Ground-state bootstrap of two planar rotors with nematic coupling

The angles φⱼ have period 2π, and nⱼ = −i ∂/∂φⱼ has no cut-off. H = n₁² + n₂² + V, with
  V = 3 cos(φ₁ − φ₂) − 4 cos 3φ₁ − 4 cos 3φ₂ − 6 cos(2φ₁ − 2φ₂).
Bound the ground energy E₀ on both sides.

Bounds are rounded outwards (lower ones down, upper ones up). Gaps and growth factors come from the printed numbers.

The ground state is invariant under (φ₁, φ₂) → (−φ₁, −φ₂) and (φ₁, φ₂) → (φ₂, φ₁). For an angle θ, write i[H, θ] = 2κm with [θ, m] = i, and V′ = i[m, V]. The stationarity of m sin tθ is the recursion 2κt⟨m cos tθ m⟩ = ⟨V′ sin tθ⟩ − ½κt³⟨cos tθ⟩. For instance, at t = 1:
  θ = 3φ₁: κ = 9, m = (1/3)n₁, V′ = −sin(φ₁ − φ₂) + 4 sin 3φ₁ + 4 sin(2φ₁ − 2φ₂)
    ⟨m cos θ m⟩ = (4 − 9⟨cos 3φ₁⟩ − ⟨cos(2φ₁ + φ₂)⟩ + 4⟨cos(φ₁ + 2φ₂)⟩ + ⟨cos(4φ₁ − φ₂)⟩ − 4⟨cos 6φ₁⟩ − 4⟨cos(5φ₁ − 2φ₂)⟩)/36
  θ = 2φ₁ − 2φ₂: κ = 8, m = 0.25n₁ − 0.25n₂, V′ = −1.5 sin(φ₁ − φ₂) + 3 sin 3φ₁ − 3 sin 3φ₂ + 6 sin(2φ₁ − 2φ₂)
    ⟨m cos θ m⟩ = (12 − 3⟨cos(φ₁ − φ₂)⟩ + 6⟨cos(2φ₁ + φ₂)⟩ + 6⟨cos(φ₁ + 2φ₂)⟩ − 16⟨cos(2φ₁ − 2φ₂)⟩ + 3⟨cos(3φ₁ − 3φ₂)⟩ − 6⟨cos(5φ₁ − 2φ₂)⟩ − 6⟨cos(2φ₁ − 5φ₂)⟩ − 12⟨cos(4φ₁ − 4φ₂)⟩)/64
  θ = φ₁ − φ₂: κ = 2, m = 0.5n₁ − 0.5n₂, V′ = −3 sin(φ₁ − φ₂) + 6 sin 3φ₁ − 6 sin 3φ₂ + 12 sin(2φ₁ − 2φ₂)
    ⟨m cos θ m⟩ = −0.375 + 1.25⟨cos(φ₁ − φ₂)⟩ + 0.75⟨cos(2φ₁ + φ₂)⟩ + 0.75⟨cos(φ₁ + 2φ₂)⟩ + 0.375⟨cos(2φ₁ − 2φ₂)⟩ − 0.75⟨cos(4φ₁ − φ₂)⟩ − 0.75⟨cos(φ₁ − 4φ₂)⟩ − 1.5⟨cos(3φ₁ − 3φ₂)⟩

For a real periodic F, H is the local energy ε = (H exp F)/exp F plus a positive form in the operators ∂ⱼ − ∂ⱼF. Take
  F = −0.92 cos(φ₁ − φ₂) + 0.25 cos 3φ₁ + 0.25 cos 3φ₂ + 0.3 cos(2φ₁ − 2φ₂)
  ∂₁F = 0.92 sin(φ₁ − φ₂) − 0.75 sin 3φ₁ − 0.6 sin(2φ₁ − 2φ₂)
  ∂₂F = −0.92 sin(φ₁ − φ₂) − 0.75 sin 3φ₂ + 0.6 sin(2φ₁ − 2φ₂)
  ε = −1.7689 + 2.264 cos(φ₁ − φ₂) − 1.75 cos 3φ₁ + 0.24 cos(2φ₁ + φ₂) + 0.24 cos(φ₁ + 2φ₂) − 1.75 cos 3φ₂ − 2.7536 cos(2φ₁ − 2φ₂) − 0.69 cos(4φ₁ − φ₂) − 0.69 cos(φ₁ − 4φ₂) + 0.28125 cos 6φ₁ − 1.104 cos(3φ₁ − 3φ₂) + 0.28125 cos 6φ₂ + 0.45 cos(5φ₁ − 2φ₂) + 0.45 cos(2φ₁ − 5φ₂) + 0.36 cos(4φ₁ − 4φ₂)
A sum of squares proves ε ≥ −6, so E₀ ≥ −6. With more harmonics,
  F = −1.38 cos(φ₁ − φ₂) + 0.32 cos 3φ₁ + 0.32 cos 3φ₂ + 0.27 cos(2φ₁ − 2φ₂) + 0.04 cos(4φ₁ − φ₂) + 0.04 cos(φ₁ − 4φ₂) + 0.02 cos(3φ₁ − 3φ₂)
  ε = −3.1484 + 1.3584 cos(φ₁ − φ₂) − 0.9016 cos 3φ₁ + 0.6864 cos(2φ₁ + φ₂) + 0.6864 cos(φ₁ + 2φ₂) − 0.9016 cos 3φ₂ − 1.77 cos(2φ₁ − 2φ₂) − 0.6448 cos(4φ₁ − φ₂) − 0.6448 cos(φ₁ − 4φ₂) + 0.4608 cos 6φ₁ − 0.0384 cos(4φ₁ + 2φ₂) − 0.0128 cos(3φ₁ + 3φ₂) − 1.1304 cos(3φ₁ − 3φ₂) − 0.0384 cos(2φ₁ + 4φ₂) + 0.4608 cos 6φ₂ + 0.2424 cos(5φ₁ − 2φ₂) + 0.2424 cos(2φ₁ − 5φ₂) + 0.1536 cos(7φ₁ − φ₂) + 0.2028 cos(4φ₁ − 4φ₂) + 0.1536 cos(φ₁ − 7φ₂) + 0.1656 cos(6φ₁ − 3φ₂) + 0.1656 cos(3φ₁ − 6φ₂) + 0.0136 cos(8φ₁ − 2φ₂) + 0.0776 cos(5φ₁ − 5φ₂) + 0.0136 cos(2φ₁ − 8φ₂) + 0.012 cos(7φ₁ − 4φ₂) + 0.012 cos(4φ₁ − 7φ₂) + 0.0036 cos(6φ₁ − 6φ₂)
Now ε ≥ −5.66, so E₀ ≥ −5.66.

At level L, an operator O combines products of up to L of V's exponentials, and of up to L − 1 with one nⱼ. Every state has ⟨O†O⟩ ≥ 0, and the ground state is stationary and has ⟨O†[H, O]⟩ ≥ 0 too. The least and greatest ⟨H⟩ that they allow bound E₀, by exactly checked semidefinite duals. The gap is from the lower bound to the best trial energy, relative to the energy gained from V, −E₀ ≈ 5.11.

L | operators | lower, from ⟨O†O⟩ alone | lower | upper | gap | seconds
1 | 11 | −6.02 | −5.65 | none | 0.11 | 0.06
2 | 49 | −5.122 | −5.1129 | 0.29 | 2.9×10⁻⁴ | 0.3
3 | 129 | −5.11164 | −5.11143846 | −1.65 | 9.6×10⁻⁸ | 4

Trial states give E₀ ≤ −3.78 (a product state) and E₀ ≤ −5.11143797 (all |nⱼ| ≤ 15). With constraints left out at level 2:

restriction | lower | distance from the best trial energy grows by
no exponential multiplies an nⱼ | −5.138 | ×18
only multiples of one term's angle | −5.132 | ×14
⟨O†[H, O]⟩ ≥ 0 only at level 1, stationarity kept | −5.1196 | ×5.6
no product of two exponentials | −5.147 | ×24
no new operator uses 2φ₁ − 2φ₂ | −5.1196 | ×5.6

The constraints bound other means too. The last two columns are uncertified.

mean of | certified at level 2, with ⟨H⟩ ≤ the trial energy | an optimum of ⟨O†O⟩ ≥ 0 at level 1 | product state
cos(2φ₁ − 2φ₂) | [0.5383, 0.5419] | 0.54 | 0.39
cos(φ₁ − φ₂) | [−0.8556, −0.8501] | −0.83 | −0.79
cos 3φ₁ | [0.2011, 0.2062] | 0.29 | 0.27
n₁² | [1.152, 1.167] | 1.01 | 1.55
n₁n₂ | [−0.875, −0.862] | −0.67 | 0 within 10⁻⁴

Second-order perturbation theory gives −6.28, which is provably too low. The harmonic approximation min V + ½Σω, with min V ≈ −11.461 and ω ≈ 6.41, 10.88, gives −2.816, which is provably too high.